Enclosing the natural occupation numbers of BeH₂

BeH₂ is linear, in the order H–Be–H along z. It has Be–H = 1.33 Å. Ĥ is the Coulomb Hamiltonian of 4 electrons in all 12 6-31G orbitals outside a frozen core of 2 electrons, where Hartree–Fock (RHF) fills 2σg² 1σu². Its rounded integrals define a finite-basis problem, not the continuum one. Energies are in mEh, with totals counted from E(RHF) = −15.759 Eh. The Fock levels are 2σg −486 (57% on H), 1σu −447 (51% on H), 1πu 89 (100% on Be), 3σg 204, 2σu 290, 4σg 438, 2πu 471, 3σu 586, 5σg 1215 and 4σu 1467. Percentages are uncertified weights of orbitals on sets of like atoms and, below, of vectors in excitations i → a of the RHF determinant (only the largest are listed).

ψ is the lowest of 332 ¹Ag states (in D₂h), and n₁ ≥ … ≥ n₁₂ are the eigenvalues of its spin-summed one-electron density matrix. Given sharp floors L under its energy and β under the next level, bound them from the energies E and occupations of trial states φ: Ritz vectors in the Hartree–Fock determinant's Krylov spaces. Bounds are rounded outwards. Widths are taken from the printed bounds; other table entries, intermediate steps and diagnostics use unrounded values.

As an exception, sums of occupations come from their rounded bounds. The margin (±) from Weyl's inequality is rounded up.

The second ¹Ag level (61% 2σg → 3σg), rounded down, is β = 364. A verified Cholesky factorization of Ĥ − β plus a rank-one term proves that only ψ lies below it (this step needs the whole matrix, and is not timed below). A converged Temple bound gives L ≈ −40.1211. By Eckart, the angle between φ and ψ has sin²θ ≤ (E − L)/(β − L). Half of any orbital's occupation is a probability, sin²α, and no measurement separates two states by more than their angle, so α moves by at most θ. By min–max this holds for each n_k.

Krylov 4 lies 0.68411 above L, so θ ≤ arcsin √(0.68411/404.121) ≈ 0.04116. Its n₃ = 0.0222 has α = 0.1056, so ψ's lies between 2 sin²(0.1056 − θ) and 2 sin²(0.1056 + θ), in [0.008, 0.043]. Its n₂ = 1.9715 has α = 1.4512, so ψ's lies between 2 sin²(1.4512 − θ) and 2 sin²(1.4512 + θ), in [1.948, 1.988]. Weyl's inequality with the trace distance gives only n₃ = 0.0222 ± 0.0823, which does not even prove it positive. The last column divides by the uncertified true n₃ = 0.0247.
φ | dimension | ms to find φ | E − L | θ ≤ | true θ (uncertified) | n₂ of φ | of ψ | n₃ of φ | of ψ | width/n₃
RHF | 1 | <0.1 | 40.1 | 0.321 | 0.18 | 2 | [1.801, 2] | 0 | [0, 0.199] | 8.1
Krylov 2 | 2 | 0.5 | 7.16 | 0.134 | 0.086 | 1.9832 | [1.900, 2] | 0.0132 | [0, 0.091] | 3.7
Krylov 4 | 4 | 0.8 | 0.684 | 0.0412 | 0.035 | 1.9715 | [1.948, 1.988] | 0.0222 | [0.008, 0.043] | 1.4
Krylov 6 | 6 | 1 | 0.136 | 0.0184 | 0.016 | 1.9687 | [1.958, 1.978] | 0.0245 | [0.017, 0.034] | 0.69
Krylov 8 | 8 | 1 | 0.0115 | 0.00533 | 0.0034 | 1.9680 | [1.9652, 1.9707] | 0.0249 | [0.0225, 0.0274] | 0.20
Krylov 12 | 12 | 2 | 6.35×10⁻⁵ | 0.000397 | 0.00028 | 1.9680 | [1.96783, 1.96824] | 0.0247 | [0.02448, 0.02484] | 0.015

With Krylov 12's θ ≤ 0.000397, the largest occupations are:
occupation | φ's natural orbital | in φ | α | in ψ
n₁ | 100% 1σu | 1.97173 | 1.45162 | [1.97154, 1.97192]
n₂ | 100% 2σg | 1.96803 | 1.44403 | [1.96783, 1.96824]
n₃ | 67% 3σg | 0.02466 | 0.11126 | [0.02448, 0.02484]
n₄ | 66% 3σu | 0.01200 | 0.07753 | [0.01187, 0.01213]
n₅, n₆ | 82% 1πu | 0.00643 | 0.05672 | [0.00633, 0.00652]
n₇ | 59% 2σu | 0.00573 | 0.05354 | [0.00564, 0.00582]
n₈ | 84% 4σg | 0.00456 | 0.04774 | [0.00448, 0.00464]
n₉ | 61% 5σg | 0.00026 | 0.01146 | [0.000244, 0.000282]
n₁₀ | 49% 4σu | 0.00013 | 0.00812 | [0.000119, 0.000145]

The weak occupations, from n₃ on and including those not shown, add up to [0.0595, 0.0610], while 4 less the others gives [0.05984, 0.06063]. Between 0.02 and 1.98, a common rule for choosing active orbitals, lie n₁ to n₃, and provably no others. Lowering L by 0.1 would widen n₃ to [0.018, 0.033], by 1 to [0.007, 0.052] and by 10 to [0, 0.140].

Varying Be–H, with new orbitals, Krylov 12 gives:
Be–H | E − L | β − L | θ ≤ | n₂ of φ | of ψ | n₃ of φ | of ψ
1.20 Å | 5.78×10⁻⁵ | 434 | 0.000365 | 1.9711 (2σg) | [1.97093, 1.97129] | 0.0190 (3σg) | [0.01888, 0.01917]
1.33 Å | 6.35×10⁻⁵ | 404 | 0.000397 | 1.9680 (2σg) | [1.96783, 1.96824] | 0.0247 (3σg) | [0.02448, 0.02484]
1.60 Å | 0.000151 | 324 | 0.000683 | 1.9528 (1σu) | [1.95237, 1.95321] | 0.0468 (3σg) | [0.04639, 0.04722]
1.80 Å | 0.000462 | 257 | 0.00135 | 1.9253 (1σu) | [1.9243, 1.9264] | 0.0769 (3σg) | [0.0759, 0.0780]
2.10 Å | 0.00567 | 163 | 0.00590 | 1.8393 (1σu) | [1.832, 1.846] | 0.1643 (3σg) | [0.157, 0.171]

So n₃ rises at each step from 1.20 Å to 2.10 Å.